Two spin-½ fermions in a triple well, in one dimension

Two spin-½ fermions (ħ = m = 1) move in the continuum on the whole line, in the potential v(x) = −4/cosh²(x + 3) − 4/cosh²(x) − 4.5/cosh²(x − 3). They have the softened dipolar repulsion w(r) = 2/(r² + 1)^(3/2). E is the lowest singlet, and E′ the lowest triplet.

Bounds, including those on v, orbital energies and Onsager's cost, are rounded outwards (lower ones down, upper ones up). Gaps come from the printed numbers.

Cutting the line at ±7 with Neumann conditions can only lower E, and v ≥ −0.007 outside. With one or two particles out there, their repulsion dropped and the rest bounded as below, the energy is at least −3.300 − 0.007 = −3.307 or −2 × 0.007 = −0.014. So a lower bound for |x| < 7 holds on the whole line, up to −3.307.

Inside the cuts, orbitals 1 to 4 have energies of at least −3.300, −2.972, −2.867, −1.518. Dropping w gives E ≥ −2 × 3.300 = −6.600.

Onsager: w is positive definite, so the two particles with countercharges 0.4, 0.5 and 0.7 at −3, 0 and 3 have energy ≥ 0, self-terms included. In place of their repulsion, v gains 0.4w(|x + 3|) + 0.5w(|x|) + 0.7w(|x − 3|), at a cost of ½(2 + 0.4² + 0.5² + 0.7²)w(0) + 0.55w(3) + 0.28w(6) ≤ 2.938. The new levels inside the cuts give E ≥ −2 × 2.252 − 2.938 = −7.442, worse than dropping w.

A preliminary trial state gives E ≤ −6.21. Bazley's inequality w ≥ P[P(w + c)⁻¹P]⁻¹P − c holds for any projection P and shift c > 0. If P keeps the orbital products with energy under the cutoff −6.21 + c, all others stay at or above −6.21, and a finite matrix gives the bound. For the orbitals (1,1) alone, ⟨w⟩ ≈ 1.337 would become 1/1.172 − 0.02 ≈ 0.833 at c = 0.02. The cutoff −6.19 keeps (1,1) and (1,2), where 1/(w + 0.02) ≈ [[1.172, −1.433], [−1.433, 15.285]]. From unrounded entries and orbital energies, H becomes [[−5.656, 0.090], [0.090, −6.218]], which gives −6.233. The final trial state's main configurations in the first eight orbitals have these uncertified weights.
orbitals | energy | in that matrix's lowest state | in the final trial state
(1,2) | −3.300 − 2.972 = −6.272 | 0.9760 | 0.8159
(1,3) | −3.300 − 2.867 = −6.167 | left out | 0.1554
(1,1) | −2 × 3.300 = −6.600 | 0.0240 | 0.0213
(2,2) | −2 × 2.972 = −5.944 | left out | 0.0057
(1,4) | −3.300 − 1.518 = −4.818 | left out | 0.0006
(2,3) | −2.972 − 2.867 = −5.839 | left out | 0.0006
(2,4) | −2.972 − 1.518 = −4.490 | left out | 0.0002
all others | – | under 0.0005 | 0.0003

Rayleigh–Ritz with walls at ±7 gives upper bounds, and gaps are relative to w's effect, 0.388.
c | cutoff | Neumann states | lower | upper | gap | time
0.02 | −6.19 | 2 | −6.233 | −6.176 | 15% | 70 ms
1.5 | −4.71 | 7 | −6.2119 | −6.2104 | 0.39% | 80 ms
3 | −3.21 | 17 | −6.21156 | −6.21122 | 0.088% | 80 ms
5 | −1.21 | 44 | −6.211520 | −6.211507 | 0.0034% | 0.096 s
So −6.211520 ≤ E ≤ −6.211507. The trial state has ⟨w⟩ ≈ 0.0469 and largest natural occupations 1.131, 0.866, 0.002, under 0.001, with 0.53, 0.48 and 0.99 particles nearest to x = −3, 0 and 3.

The same method encloses the other state.
state | bound without w (inside the cuts) | main orbitals and weight | lower | upper | minus E
lowest triplet | −6.272 | (1,2), 83% | −6.2099458 | −6.2099418 | [0.0015612, 0.0015782]

Other repulsions give:
w | E | E′ − E
0.2/(r² + 1)^(3/2) | [−6.46832, −6.46831] | [0.20433, 0.20435]
0.5/(r² + 1)^(3/2) | [−6.30332, −6.30331] | [0.05040, 0.05043]
1/(r² + 1)^(3/2) | [−6.24358, −6.24357] | [0.00740, 0.00743]
3/(r² + 1)^(3/2) | [−6.19301, −6.19300] | [0.00043, 0.00045]